Chiral two-photon Rabi model: bounds on ⟨a†a⟩

A doublet (σz = ±1, σ₊ = σ₋† = |↑⟩⟨↓|) couples to untruncated oscillators a and b. In units of a's quantum,
H = a†a + b†b + 2.5σz + 0.2(a²σ₊ + a†²σ₋) + 0.2(b†²σ₊ + b²σ₋).
Enclose ⟨a†a⟩ in the lowest of the states that H connects to |0,0,↓⟩ (no quanta in a, none in b).

Bounds are rounded outwards (lower ones down, upper ones up), and pivots are rounded down. Widths come from the printed numbers.

a²σ₊ annihilates |0,0,↓⟩, and b†²σ₊ and a†²σ₋ alternately generate |0,0,↓⟩, |0,2,↑⟩, |2,2,↓⟩, |2,4,↑⟩, |4,4,↓⟩, …. In this chain d(n) = ⟨n|H|n⟩ and β(n) = ⟨n−1|H|n⟩², counting sites from 0.
|2j,2j,↓⟩: d(2j) = 2j + 2j − 2.5 = 4j − 2.5, β(2j) = 0.04(2j)(2j−1).
|2j,2j+2,↑⟩: d(2j+1) = 2j + (2j+2) + 2.5 = 4j + 4.5, β(2j+1) = 0.04(2j+2)(2j+1).
Thus d = −2.5, 4.5, 1.5, 8.5, 5.5, 12.5, 9.5, 16.5, … and β = 0, 0.08, 0.08, 0.48, 0.48, 1.2, 1.2, 2.24, ….

The lowest state is a trial state for H + εa†a, whose lowest level therefore obeys E(ε) ≤ E(0) + ε⟨a†a⟩. So E(0) is needed from above, and E(±ε) from below. The state ψ = (50, −2) has Σψ² = 2504 and Σdψ² = −6250 + 18 = −6232, and the links subtract 2(100√0.08) ≥ 56.56, so ⟨H⟩ ≤ (−6232 − 56.56)/2504 ≤ −2.5114. Its own value of a†a, (0)/2504 ≈ 0, is no bound.

For ε = 0.05, d(2j) = 4.1j − 2.5 and d(2j+1) = 4.1j + 4.5. For any weight q > 0, a link can lower the energy by at most qψ(n)² + (β/q)ψ(n−1)², by a completed square. So H ≥ diag R, with R(n) = d(n) − q(n) − β(n+1)/q(n+1) and q(0) = 0. The weights q(2j) = 1.6(2j) and q(2j+1) = 1.6(2j+2) give
R(2j) = 4.1j − 2.5 − 1.6(2j) − 0.025(2j+1) = 0.85j − 2.525,
R(2j+1) = 4.1j + 4.5 − 1.6(2j+2) − 0.025(2j+1) = 0.85j + 1.275.
Beyond site 3, R(n) ≥ R(4) = −0.825 ≥ x = −2.5116, so there the pivots of H − x, eliminated inwards by p(n) = d(n) − x − β(n+1)/p(n+1), are at least q(n). From q(4) = 6.4, rounding down:
p(3): 11.1116 − 0.48/6.4 → 11.0366
p(2): 4.1116 − 0.48/11.0366 → 4.0681
p(1): 7.0116 − 0.08/4.0681 → 6.9919
p(0): 0.0116 − 0.08/6.9919 → 0.0001
All are positive, so E(0.05) ≥ −2.5116.

For ε = −0.05, d(2j) = 3.9j − 2.5 and d(2j+1) = 3.9j + 4.5. The same q gives R(2j) = 0.65j − 2.525 and R(2j+1) = 0.65j + 1.275. Beyond site 3, R(n) ≥ R(4) = −1.225 ≥ x = −2.5116, and from q(4) = 6.4:
p(3): 10.9116 − 0.48/6.4 → 10.8366
p(2): 3.9116 − 0.48/10.8366 → 3.8673
p(1): 7.0116 − 0.08/3.8673 → 6.9909
p(0): 0.0116 − 0.08/6.9909 → 0.0001
So E(−0.05) ≥ −2.5116.

Hence ⟨a†a⟩ ≥ (−2.5116 + 2.5114)/0.05 = −0.004 (which is trivial) and ⟨a†a⟩ ≤ (−2.5114 + 2.5116)/0.05 = 0.004. With more digits in the energies, and ⟨a†a⟩ ≈ 1.67e-5 as the scale:
last site kept | ε | lower | upper | width/⟨a†a⟩
1 | ±0.1 | −0.00041 | 0.00041 | 49
1 | ±0.01 | −0.0041 | 0.0041 | 491
1 | ±0.001 | −0.041 | 0.041 | 4910
3 | ±0.1 | 0.0000158 | 0.0000176 | 0.11
3 | ±0.01 | 0.00001633 | 0.00001702 | 0.041
3 | ±0.001 | 0.0000141 | 0.0000193 | 0.31
5 | ±0.1 | 0.0000158 | 0.0000176 | 0.11
5 | ±0.01 | 0.00001658 | 0.00001677 | 0.011
5 | ±0.001 | 0.00001660 | 0.00001680 | 0.012

The curvature −E″(0) ≈ 1.7e-5 adds about 1.7e-5|ε| to the width at small ε, while errors in the energies are divided by |ε|. With the lower end from the row with last site 5 and ε = ±0.001 and the upper from the row with last site 5 and ε = ±0.01, 0.00001660 ≤ ⟨a†a⟩ ≤ 0.00001677.